Effective mass along ∇x from the ground state's density, in a rectangular lattice with plane group p2gg

In the infinite continuum, H = −∇² + (∇²√ρ)/√ρ has ground state √ρ, where

ρ = 1 + 0.7 C₁ + 0.7 C₂
C₁ = cos x cos y
C₂ = sin 2x sin y

The coordinates are the phases of the reciprocal basis vectors, in which ∇² = ∂x² + 0.5∂y². For small k along ∇x the lowest band is φ|k|². Bound φ = m/m*, which is also a mean-field condensate's superfluid fraction at this density.

Bounds are rounded outwards (lower ones down, upper ones up). Percentages come from the printed numbers.

For periodic u, the state √ρ exp(iκ(x + u)) has energy κ²J, where J = ⟨ρ|∇(x + u)|²⟩ is a mean over the cell. The best u is exact to order κ², so φ = min J. Subdividing the cell proves 0.12 ≤ ρ ≤ 1.88, so φ ≥ 0.12. By Cauchy–Schwarz, any conserved current also gives a lower bound. A uniform one gives φ ≥ 1/⟨1/ρ⟩ ≥ 0.65, and straight streamlines (Leggett) the mean of each line's harmonic mean, φ ≥ 0.66. At fixed x, ρ averages to 1, so no u(x) improves on φ ≤ 1.

Any u has a residual r = ∇·ρ∇(x + u), and correcting it would lower J by exactly ⟨r (−∇·ρ∇)⁻¹ r⟩. Replacing ρ there by its extremes puts the minimum between J − R/0.12 and J − R/1.88, where R = ⟨r (−∇²)⁻¹ r⟩. These eight waves are needed, with −∇²f = tf:

wave | t | mean square
f₁ = sin x cos y | 1.5 | 1/4
f₂ = cos 2x sin y | 4.5 | 1/4
f₃ = cos x sin 2y | 3 | 1/4
f₄ = sin 2x | 4 | 1/2
f₅ = sin 2x cos 2y | 6 | 1/4
f₆ = cos 3x sin 2y | 11 | 1/4
f₇ = sin 4x | 16 | 1/2
f₈ = sin 4x cos 2y | 18 | 1/4

∇x·∇C₁ = −f₁ and ∇x·∇C₂ = 2 f₂. So u = 0 has r = −0.7 f₁ + 1.4 f₂ and R = 0.7²×(1/4)/1.5 + 1.4²×(1/4)/4.5 ≈ 0.1906, giving −0.59 ≤ φ ≤ 0.90, which gains nothing from below. Next vary u in f₁ and f₂.

−∇·(C₁∇f₁) = (1/2) f₄ + (3/4) f₅
−∇·(C₂∇f₁) = −f₆
−∇·(C₁∇f₂) = (3/4) f₃ + (7/4) f₆
−∇·(C₂∇f₂) = 2 f₇ − (9/4) f₈

With coefficients c₁ and c₂, J = 1 + 0.35 c₁ − 0.7 c₂ + 0.375 c₁² + 1.125 c₂². Near its minimum, u = −0.47 f₁ + 0.31 f₂ has J ≈ 0.809 and
r = 0.005 f₁ + 0.005 f₂ − 0.16275 f₃ + 0.1645 f₄ + 0.24675 f₅ − 0.70875 f₆ − 0.434 f₇ + 0.48825 f₈.
Then R ≈ 0.02875 (its largest parts being 40% from f₆, 20% from f₇ and 12% from f₄), so 0.56 ≤ φ ≤ 0.80. The best u has the symmetry of ∇x·∇ρ, and all such waves up to a cutoff give:

symmetrized waves in u | J ≤ | φ ≥ | φ ≤ | width/(1 − φ) | time
6 with t ≤ 4.5 | 0.81 | 0.59 | 0.80 | 89% | 1 ms
14 with t ≤ 12.5 | 0.79 | 0.67 | 0.78 | 46% | 6 ms
31 with t ≤ 27 | 0.770 | 0.740 | 0.768 | 12% | 2 ms
69 with t ≤ 61.5 | 0.7643 | 0.7597 | 0.7640 | 1.8% | 6 ms
152 with t ≤ 137 | 0.76325 | 0.76296 | 0.76324 | 0.12% | 2 ms
337 with t ≤ 301.5 | 0.7631843 | 0.7631783 | 0.7631839 | 0.0024% | 16 ms

So 1.3103001 ≤ m*/m ≤ 1.3103098. Second order in ρ − 1 gives 1 − 0.1906, which is provably too high, by about 20% of 1 − φ. Along ∇y, φ lies in [0.929, 0.930], so that direction is lighter.

Changing the modulation gives:

ρ | second order | certified φ
1 + 0.35 C₁ + 0.35 C₂ | 0.952 | [0.950, 0.951]
1 + 0.7 C₂ | 0.891 | [0.879, 0.880]
1 + 0.7 C₁ | 0.918 | [0.911, 0.912]